Temple's inequality by Wick ordering in two dimensions

(a) A particle in two dimensions has H = −∇² + V with V = x⁴/2 − x³y/2 + x²y²/5 + y⁴/4 (ħ²/2m = 1). E₀ is its lowest energy. Enclose E₀ from the mean and variance of H in a Gaussian.
(b) As in (a), with V = x⁴ − x³y/2 + x²y²/5 + y⁴/4.

Bounds are rounded outwards (lower ones down, upper ones up), and energy variances are rounded up. Gaps and percentages come from the rounded numbers as printed.

(a) The ground state is unchanged by every reversal of coordinates that keeps V; let E₁ be the next such level. With V₀ = x² + y²,
  V − V₀ = (1/2)(x² − xy/2 − y²/20 − 1)² + (199/800)(−10xy/199 + y² − 420/199)² + (99/796)(xy − 20/9)² − 20/9
V₀'s first such excited state is the one that grows as x² times its Gaussian, at 1 + 1 + 2 + 2 = 6, so E₁ ≥ 6 − 20/9 = 34/9 = ρ. If E₁ ≥ ρ, then (H − E₀)(H − ρ) ≥ 0, so a state of mean energy η < ρ and variance σ² gives Temple's bounds η − σ²/(ρ − η) ≤ E₀ ≤ η.

If a Gaussian φ² gives x the variance α, the Wick powers :x²: = x² − α, :x³: = x³ − 3αx and :x⁴: = x⁴ − 6αx² + 3α² are orthogonal, with ⟨(:xⁿ:)²⟩ = n!αⁿ. Mixed powers are their products. In them, the constant term of Hφ/φ is η and the rest gives σ².

Take φ = e^(−x²/2 − y²/2), with variances (1/2, 1/2). Then
  Hφ/φ = x⁴/2 − x³y/2 + x²y²/5 + y⁴/4 − x² − y² + 2
    = (1/2):x⁴: − (1/2):x³y: + (1/5):x²y²: + (1/4):y⁴: + (3/5):x²: − (3/4):xy: − (3/20):y²: + 129/80
  σ² = (1/2)²(3/2) + (1/2)²(3/8) + (1/5)²(1/4) + (1/4)²(3/2) + (3/5)²(1/2) + (3/4)²(1/4) + (3/20)²(1/2) ≤ 0.905
with 41% of that from :x⁴:. So η = 129/80 and E₀ ≥ 129/80 − 0.905/(34/9 − 129/80) > 1.194.

Take φ = e^(−5x²/8 − y²/2), with variances (2/5, 1/2). Then
  Hφ/φ = x⁴/2 − x³y/2 + x²y²/5 + y⁴/4 − 25x²/16 − y² + 9/4
    = (1/2):x⁴: − (1/2):x³y: + (1/5):x²y²: + (1/4):y⁴: − (21/80):x²: − (3/5):xy: − (17/100):y²: + 637/400
  σ² = (1/2)²(384/625) + (1/2)²(24/125) + (1/5)²(4/25) + (1/4)²(3/2) + (21/80)²(8/25) + (3/5)²(1/5) + (17/100)²(1/2) ≤ 0.411
with 37% of that from :x⁴:. So η = 637/400 and E₀ ≥ 637/400 − 0.411/(34/9 − 637/400) > 1.404.

So 1.404 ≤ E₀ ≤ 1.593, a gap of 12% of the zero-point energy. Numerically (uncertified) E₀ ≈ 1.5347. On the same scale the lower bounds 1.194 and 1.404 miss it by 22% and 8.5%, and the upper bounds 1.613 and 1.593 by 5.1% and 3.8%.

(b) With V₀ = x² + y²,
  V − V₀ = (x² − xy/4 − 1/2)² + (1/4)(y² − 2)² + (11/80)(xy − 10/11)² − 15/11
V₀'s first such excited state is the one that grows as x² times its Gaussian, at 1 + 1 + 2 + 2 = 6, so E₁ ≥ 6 − 15/11 > 23/5 = ρ.

Take φ = e^(−x² − y²/2), with variances (1/4, 1/2). Then
  Hφ/φ = x⁴ − x³y/2 + x²y²/5 + y⁴/4 − 4x² − y² + 3
    = :x⁴: − (1/2):x³y: + (1/5):x²y²: + (1/4):y⁴: − (12/5):x²: − (3/8):xy: − (1/5):y²: + 19/10
  σ² = (3/32) + (1/2)²(3/64) + (1/5)²(1/16) + (1/4)²(3/2) + (12/5)²(1/8) + (3/8)²(1/8) + (1/5)²(1/2) ≤ 0.96
with 75% of that from :x²:. So η = 19/10 and E₀ ≥ 19/10 − 0.96/(23/5 − 19/10) = 139/90 > 1.544.

Take φ = e^(−3x²/4 − y²/2), with variances (1/3, 1/2). Then
  Hφ/φ = x⁴ − x³y/2 + x²y²/5 + y⁴/4 − 9x²/4 − y² + 5/2
    = :x⁴: − (1/2):x³y: + (1/5):x²y²: + (1/4):y⁴: − (3/20):x²: − (1/2):xy: − (11/60):y²: + 433/240
  σ² = (8/27) + (1/2)²(1/9) + (1/5)²(1/9) + (1/4)²(3/2) + (3/20)²(2/9) + (1/2)²(1/6) + (11/60)²(1/2) ≤ 0.486
with 61% of that from :x⁴:. So η = 433/240 and E₀ ≥ 433/240 − 0.486/(23/5 − 433/240) > 1.630.

So 1.630 ≤ E₀ ≤ 1.805, a gap of 10% of the zero-point energy. Numerically (uncertified) E₀ ≈ 1.7575. On the same scale the lower bounds 1.544 and 1.630 miss it by 12% and 7.3%, and the upper bounds 1.900 and 1.805 by 8.1% and 2.7%.